26 particles with the Yukawa repulsion exp(−2r)/r in a periodic 3D cell

26 identical classical particles lie in a periodic cell of volume 26, which is a 1 : 1 : 2 box. They and their images interact by v(r) = exp(−2r)/r. Enclose e₀, the least value of the energy per particle e.

Bounds, including those on the frustration, are rounded outwards (lower ones down, upper ones up). Gaps come from the printed bounds.

The edges are 2.351, 2.351, 4.703, and the wave exp(2πik·x) with indices (n₁ n₂ n₃) has k² = q/22.115, where q = 4n₁² + 4n₂² + n₃². Take Ewald's split v = s + w with s = ∫ exp(−τr²) exp(−1/τ) dτ/√(πτ) over τ > π, and let a hat denote the Fourier transform. Then e = b + ½ Σ s(r) + ½ Σ m ŵ(k). The first sum is over a particle's partners and images, averaged over particles, and the second over k ≠ 0, with m = |Σ exp(2πik·x)|²/676. The constant is b = [ŵ(0) − w(0)]/2 = 0.840122. Both sums are nonnegative, so e₀ ≥ 0.8401.

A Bravais lattice fits if its reciprocal basis has integer indices with determinant ±26. The best found are:
basis | q | first three r (partners) | ½ Σ s | ½ Σ m ŵ | e, at most
(1 −2 2) (0 2 3) (2 0 −3) | 24, 25, 25 | 1.011 (2), 1.055 (2), 1.104 (2) | 0.02312 | 0.02215 | 0.88540
(1 −2 1) (2 0 −3) (1 0 5) | 21, 25, 29 | 1.011 (2), 1.039 (2), 1.148 (2) | 0.02366 | 0.02340 | 0.88719
(2 −1 1) (1 2 2) (2 1 −3) | 21, 24, 29 | 1.011 (2), 1.039 (2), 1.104 (2) | 0.024275 | 0.024068 | 0.88847
(2 −1 1) (1 −1 −4) (1 2 −3) | 21, 24, 29 | 0.949 (2), 1.108 (2), 1.137 (2) | 0.025958 | 0.024688 | 0.89077
The best of 304 numerical descents is lower by 0.00058. A particle's nearest partners average 0.46 at 0.98–0.99, 2 at 1.02–1.05, 0.92 at 1.06–1.08, 2.31 at 1.09–1.11, 0.62 at 1.14–1.15 and 2.31 at 1.17–1.18, and its verified energy gives e₀ ≤ 0.88482.

Following Delsarte and Yudin, move a function g(x) = Σ g_k cos(2πk·x)/26 from the first sum to the second. Both stay nonnegative if g lies below s summed over images and g_k ≥ −ŵ(k), and the bound rises by [g₀ − g(0)]/2. Linear programs find g, and Taylor bounds on boxes prove the inequality. Gaps are relative to the 0.0447 between b and the upper bound. Unused waves have g_k = 0, so their ½ Σ m ŵ is dropped, which is listed for the best trial on the same scale. The relaxed (dual) optimum can give an unused wave an impossible m ≤ −0.002, and the first with k² < 5.5 is named.
q up to | waves | lower bound | gap | dropped | violated | seconds
8 | 28 | 0.8426 | 94% | 49% | m(0 0 3) = −0.78 | 0.5
16 | 60 | 0.8552 | 66% | 49% | m(1 1 3) = −0.25 | 0.4
25 | 150 | 0.8652 | 44% | 12% | m(2 1 4) = −0.062 | 0.9
53 | 418 | 0.88019 | 10% | under 0.1% | m(3 1 4) = −0.18 | 1.7
81 | 790 | 0.88084 | 8.9% | under 0.1% | m(1 0 9) = −0.021 | 3.5
108 | 1204 | 0.88094 | 8.7% | under 0.1% | m(4 3 3) = −0.027 | 5.5
So 0.88094 ≤ e₀ ≤ 0.88482.

Some waves of the best certificate, with m averaged over those related by symmetry (uncertified; 0 means zero within the solvers' tolerance):
indices | number | q | k | ŵ | ŵ + g_k | m, relaxed | m, trial
(0 0 1) | 2 | 1 | 0.213 | 1.37 | 1.42 | 0 | 9×10⁻⁷
(0 0 2) | 2 | 4 | 0.425 | 0.465 | 0.488 | 0 | 2×10⁻⁶
(1 0 0) | 4 | 4 | 0.425 | 0.465 | 0.483 | 0 | 5×10⁻⁶
(0 0 4) | 2 | 16 | 0.851 | 0.0289 | 0.0223 | 0 | 1×10⁻⁵
(2 0 0) | 4 | 16 | 0.851 | 0.0289 | 0.0164 | 0 | 3×10⁻⁶
(1 1 3) | 8 | 17 | 0.877 | 0.0238 | 0.0142 | 0 | 0
(2 0 1) | 8 | 17 | 0.877 | 0.0238 | 0.0120 | 0 | 3×10⁻⁵
(1 0 4) | 8 | 20 | 0.951 | 0.0134 | 0.00623 | 0 | 0.00039
(2 0 2) | 8 | 20 | 0.951 | 0.0134 | 0.0039 | 0 | 0.00077
(2 1 0) | 8 | 20 | 0.951 | 0.0134 | 0.0023 | 0 | 0.0003
(2 1 1) | 16 | 21 | 0.974 | 0.0112 | 0.0012 | 0 | 0.0092
(1 1 4) | 8 | 24 | 1.042 | 0.00645 | 0.0010 | 0 | 0
(2 1 2) | 16 | 24 | 1.042 | 0.00645 | 0 | 0.077 | 0.068
(0 0 5) | 2 | 25 | 1.063 | 0.00539 | 0.00062 | 0 | 4×10⁻⁷
(2 0 3) | 8 | 25 | 1.063 | 0.00539 | 0 | 0.40 | 0.55
(1 0 5) | 8 | 29 | 1.145 | 0.00266 | 0 | 0.069 | 0.20
(2 1 3) | 16 | 29 | 1.145 | 0.00266 | 0 | 0.13 | 0.0026
(2 0 4) | 8 | 32 | 1.203 | 0.00159 | 0 | 0.19 | 0.093
(2 2 0) | 4 | 32 | 1.203 | 0.00159 | 0 | 0.36 | 0.56
(1 1 5) | 8 | 33 | 1.222 | 0.00134 | 0 | 0.039 | 0
(3 2 1) | 16 | 53 | 1.548 | 4.98×10⁻⁵ | 0.00086 | 0 | 0.067
Over all waves, and from unrounded values, the trial's ½ Σ (ŵ + g_k) m is 34% of the gap, with 12% from (3 2 1), and its pairs' s − g is the rest.

The infinite fcc crystal has e = 0.88017. This cell provably frustrates it, by between 0.00077 and 0.0047 per particle.